Zero-point energy of ¹¹B³¹P⁺ from local energies

The ⁴Σ⁻ state of ¹¹B³¹P⁺, not rotating and with electron spin ignored, is modelled in cm⁻¹ on the whole line by

H = −14.03 d²/dx² + V, V = 8810y² + 1800y³ + 400y⁴, y = 1 − e⁻ˣ < 1.

Here x = 2.6(r − 1.871) for a bond length r in Å, and the reduced mass 8.1223 u gives the kinetic coefficient K = 14.03. V was fitted to CCSD(T)/def2-TZVPP energies from 1.61 to 2.35 Å (rms error 10 cm⁻¹ about its unrounded minimum) and made to keep a single well outside that range; the rounded numbers define H.

Enclose the lowest eigenvalue E₀, and test the spectroscopic formulas for ¹¹B³¹P⁺ against it. All claims are about this model, not about experiment.

Bounds, including any figure marked "at least", are rounded outwards (lower ones down, upper ones up). Slacks and percentages come from the printed numbers.

Expanding, V = 8810(x² − 0.7957x³ + 0.3223x⁴ + …). Perturbation theory then gives levels Y₀₀ + ωₑ(v + ½) − ωₑxₑ(v + ½)², with ωₑ = 2√(14.03·8810) = 703.14806, ωₑxₑ = 9.87285 and Dunham's constant Y₀₀ = −0.24755.

A Morse curve D(y − η)² has levels (2v + 1)√(KD)(1 − η) − K(v + ½)². With D = 6830 and η = −0.0075, V minus that curve is about −0.38419 − 102.45y + 1980y² + 1800y³ + 400y⁴, which is at least −1.68 (lowest at y = 0.025). So

E₀ ≥ √(14.03·6830)·1.0075 − 14.03/4 − 1.68 ≥ 306.6.

For A = d/dx + W(y), H = K A†A + U with U = V − KW² + K(1 − y)dW/dy, so E₀ ≥ min U. A linear W repeats the Morse comparison. A term wy² in W would cancel the 1800y³ at w ≈ 2.56, and keeps U bounded below for |w| < √(400/14.03) = 5.34. Take

W = −0.3977 + 25.015y + 2.553y²,
U ≈ 348.741 − 0.1693y − 12.42y² + 7.996y³ + 308.6y⁴.

U has minima 348.616 at y = −0.149 and 348.614 at y = 0.136, so E₀ ≥ 348.61. That removes 99% of the Morse bound's slack. It is still 0.25 under the best upper bound below, 348.862925. In an uncertified grid solution the discarded K⟨A†A⟩ accounts for 0.00057 cm⁻¹, and the rest is the mean of U above the bound.

From above, take φ = exp(−24.65x − 25e⁻ˣ). Integrating by parts, 50⟨yⁿ⁺¹⟩ = (0.7 − n)⟨yⁿ⟩ + n⟨yⁿ⁻¹⟩, so ⟨y⟩ = 0.01400, ⟨y²⟩ = 0.01991600, ⟨y³⟩ = 4.22×10⁻⁵ and ⟨y⁴⟩ = 0.001193. The kinetic energy is 14.03·24.65/2, and

E₀ ≤ ⟨H⟩ ≈ 172.9198 + 175.4600 + 0.0759 + 0.4772, at most 348.933.

The local energy Hφ/φ ≈ 349.03 − 105.2y + 41.25y² + 1800y³ + 400y⁴ has variance σ² = 148.13. Also V ≥ 6920(y + 0.022)² − 15, which puts E₁ above 908.7. Temple's inequality, E₀ ≥ ⟨H⟩ − σ²/(E₁ − ⟨H⟩), then lowers ⟨H⟩ by 148.13/(908.7 − 348.933) ≈ 0.2646, to E₀ ≥ 348.668.

Now multiply φ by a polynomial F(y). Any positive ψ gives Barta's bound E₀ ≥ min Hψ/ψ, which is the factorization with W = −ψ′/ψ; a linear program chooses F for it. Temple's bound uses the F of lowest energy (Ritz's). Each slack is the distance below 348.862925, relative to the anharmonic shift |E₀ − ωₑ/2| = 2.71.

degree ≤ | Barta | slack | Temple | slack | Ritz (upper) | time
0 | −16129.6 | 608000% | 348.668 | 7.2% | 348.933 | 300 ms
2 | −5905.9 | 231000% | 348.68 | 6.8% | 348.932 | 500 ms
4 | −478.8 | 30500% | 348.8607 | 0.082% | 348.86331 | 500 ms
6 | 348.63 | 8.6% | 348.862919 | 0.00022% | 348.862926 | 700 ms
8 | 348.847 | 0.59% | 348.862923 | 7.4×10⁻⁵% | 348.862925 | 2.1 s

Barta's certificate for degree ≤ 6 is F = 1 + 0.0488y + 0.0197y² − 0.847y³ − 0.756y⁴ − 0.256y⁵ + 0.8y⁶. Its local energy dips to 809 at y = −3.058, 348.644 at y = −0.330, 348.634 at y = −0.058 and 348.634 at y = 0.177, while φ has an rms width of 0.14 in y. Sturm's theorem shows that neither F nor (H − 348.63)(Fφ)/φ has a root with y ≤ 1.

Barta's bound passes Temple's for φ alone at degree 8. For ¹¹B³¹P⁺ the best enclosure is 348.862923 ≤ E₀ ≤ 348.862925 cm⁻¹. Hence ωₑ/2 = 351.57 is too high by at least 2.7, ωₑ/2 − ωₑxₑ/4 = 349.106 is too high by at least 0.24 and ωₑ/2 − ωₑxₑ/4 + Y₀₀ = 348.85827 is too low by at least 0.0046.

Gaps and ratios use the printed bounds unless stated. Intermediate decimals and uncertified values are each rounded from full precision. The final lower bound is the table's at degree 8, and the worked certificates are lower rungs.